18 free fermions in a polyomino of 16 squares

· A B C ·
· D E F G
H I J K L
M N O · ·
P · · · ·

A to P are unit squares. Spinless fermions fill the lowest 18 levels λₙ of the continuum −∇² in their union, which has hard walls. Bound each level and the total energy. Which particle numbers close a shell?

Bounds, including those on the gaps between levels, are rounded outwards (lower ones down, upper ones up). Gaps and percentages come from the printed bounds.

With area 16, the Li–Yau bound on the sum is 2π×18²/16 ≥ 127.2. Cutting the region into rectangles, and freeing each side that isn't entirely wall, lowers every level. A rectangle's levels are π² times the sum of (half-waves/length)² along x and y:

piece | size | hard on | levels/π²
ABDEIJNO | 2×4 | bottom, top | 0 + (1/4)² = 1/16; 0 + (1/2)² = 1/4; (1/2)² + (1/4)² = 5/16; (1/2)² + (1/2)² = 1/2; 0 + (3/4)² = 9/16; (1/2)² + (3/4)² = 13/16; 0 + 1 = 1; 1 + (1/4)² = 17/16; (1/2)² + 1 = 5/4; 1 + (1/2)² = 5/4; too high: 0 + (5/4)² = 25/16
CFK | 1×3 | bottom, top | 0 + (1/3)² = 1/9; 0 + (2/3)² = 4/9; 0 + 1 = 1; 1 + (1/3)² = 10/9; too high: 1 + (2/3)² = 13/9
GL | 1×2 | right, bottom, top | (1/2)² + (1/2)² = 1/2; (1/2)² + 1 = 5/4; too high: (1/2)² + (3/2)² = 5/2
HM | 1×2 | left, top | (1/2)² + (1/4)² = 5/16; (1/2)² + (3/4)² = 13/16; too high: (1/2)² + (5/4)² = 29/16
P | 1×1 | left, right, bottom | 1 + (1/2)² = 5/4; too high: 1 + (3/2)² = 13/4

Hard partitions raise every level:

piece | size | levels/π²
ABCDEFIJK | 3×3 | (1/3)² + (1/3)² = 2/9; (1/3)² + (2/3)² = 5/9; (2/3)² + (1/3)² = 5/9; (2/3)² + (2/3)² = 8/9; (1/3)² + 1 = 10/9; 1 + (1/3)² = 10/9; (2/3)² + 1 = 13/9; 1 + (2/3)² = 13/9; (1/3)² + (4/3)² = 17/9; (4/3)² + (1/3)² = 17/9; 1 + 1 = 2; too high: (2/3)² + (4/3)² = 20/9
GL | 1×2 | 1 + (1/2)² = 5/4; 1 + 1 = 2; too high: 1 + (3/2)² = 13/4
HMP | 1×3 | 1 + (1/3)² = 10/9; 1 + (2/3)² = 13/9; 1 + 1 = 2; too high: 1 + (4/3)² = 25/9
NO | 2×1 | (1/2)² + 1 = 5/4; 1 + 1 = 2; too high: (3/2)² + 1 = 13/4

Crouzeix–Raviart levels μₙ on triangles of diameter at most h give 1/λₙ ≤ 1/μₙ + (0.1893h)² (Liu). This proves λ₂₂ ≥ 22.2, which lets the Lehmann–Goerisch method turn 21 piecewise polynomial Ritz functions into lower bounds. Level by level, there are four lower bounds and two upper ones:

n | ≥ cut | ≥ enclosing 5×5 box | ≥ Liu | ≥ Lehmann | ≤ Ritz | ≤ partitioned
1 | 0.61 | 0.78 | 1.63 | 1.65054 | 1.65056 | 2.20
2 | 1.09 | 1.97 | 3.08 | 3.10951 | 3.10952 | 5.49
3 | 2.46 | 1.97 | 4.15 | 4.17564 | 4.17565 | 5.49
4 | 3.08 | 3.15 | 5.31 | 5.35987 | 5.35989 | 8.78
5 | 3.08 | 3.94 | 6.54 | 6.58948 | 6.58950 | 10.97
6 | 4.38 | 3.94 | 7.43 | 7.49044 | 7.49046 | 10.97
7 | 4.93 | 5.13 | 8.14 | 8.25160 | 8.25164 | 10.97
8 | 4.93 | 5.13 | 10.16 | 10.28081 | 10.28087 | 12.34
9 | 5.55 | 6.71 | 10.59 | 10.70460 | 10.70464 | 12.34
10 | 8.01 | 6.71 | 11.15 | 11.29302 | 11.29308 | 14.26
11 | 8.01 | 7.10 | 11.98 | 12.12365 | 12.12370 | 14.26
12 | 9.86 | 7.89 | 12.77 | 12.93559 | 12.93567 | 14.26
13 | 9.86 | 7.89 | 13.86 | 14.06028 | 14.06035 | 18.65
14 | 10.48 | 9.86 | 14.98 | 15.20493 | 15.20506 | 18.65
15 | 10.96 | 9.86 | 15.97 | 16.22404 | 16.22431 | 19.74
16 | 12.33 | 10.26 | 16.83 | 17.08571 | 17.08635 | 19.74
17 | 12.33 | 10.26 | 17.21 | 17.49642 | 17.49675 | 19.74
18 | 12.33 | 11.44 | 18.91 | 19.27520 | 19.27675 | 19.74

Below, bracketing sums the cut and partitioned columns, and the finer Liu row and the last row sum theirs. The other rows are separate runs. Rows with a polynomial degree use Lehmann–Goerisch and Ritz, on meshes that are plain or graded towards the re-entrant corners. Liu's totals are compared with the last upper bound.

method | size | total ≥ | total ≤ | gap/upper | time
bracketing | 5 and 4 pieces | 124 | 239 | 48% | –
Liu, h = 0.50 | 364 edges | 161.3 | – | 17% | 50 ms
Liu, h = 0.13 | 6064 edges | 190.6 | – | 1.4% | 0.8 s
degree 2 | 109 functions | no bound, as Ritz value 21 is 24.00 | 204.8 | – | 6 ms
degree 3 | 259 functions | 189.0 | 194.3 | 2.7% | 20 ms
degree 3, graded | 667 functions | 191.7 | 193.9 | 1.1% | 50 ms
degree 5, graded | 3071 functions | 193.3113 | 193.3148 | 0.0018% | 0.2 s

With λ₁₉ ≥ 19.73916, the lower bounds' mean spacing is 1.00. The widest proved gaps follow seven particles (at least 2.02, or 2.0 spacings), 17 particles (at least 1.77, or 1.8 spacings) and one particle (at least 1.45, or 1.5 spacings). Even the narrowest, after 16 particles, is at least 0.41, so all 18 levels are simple.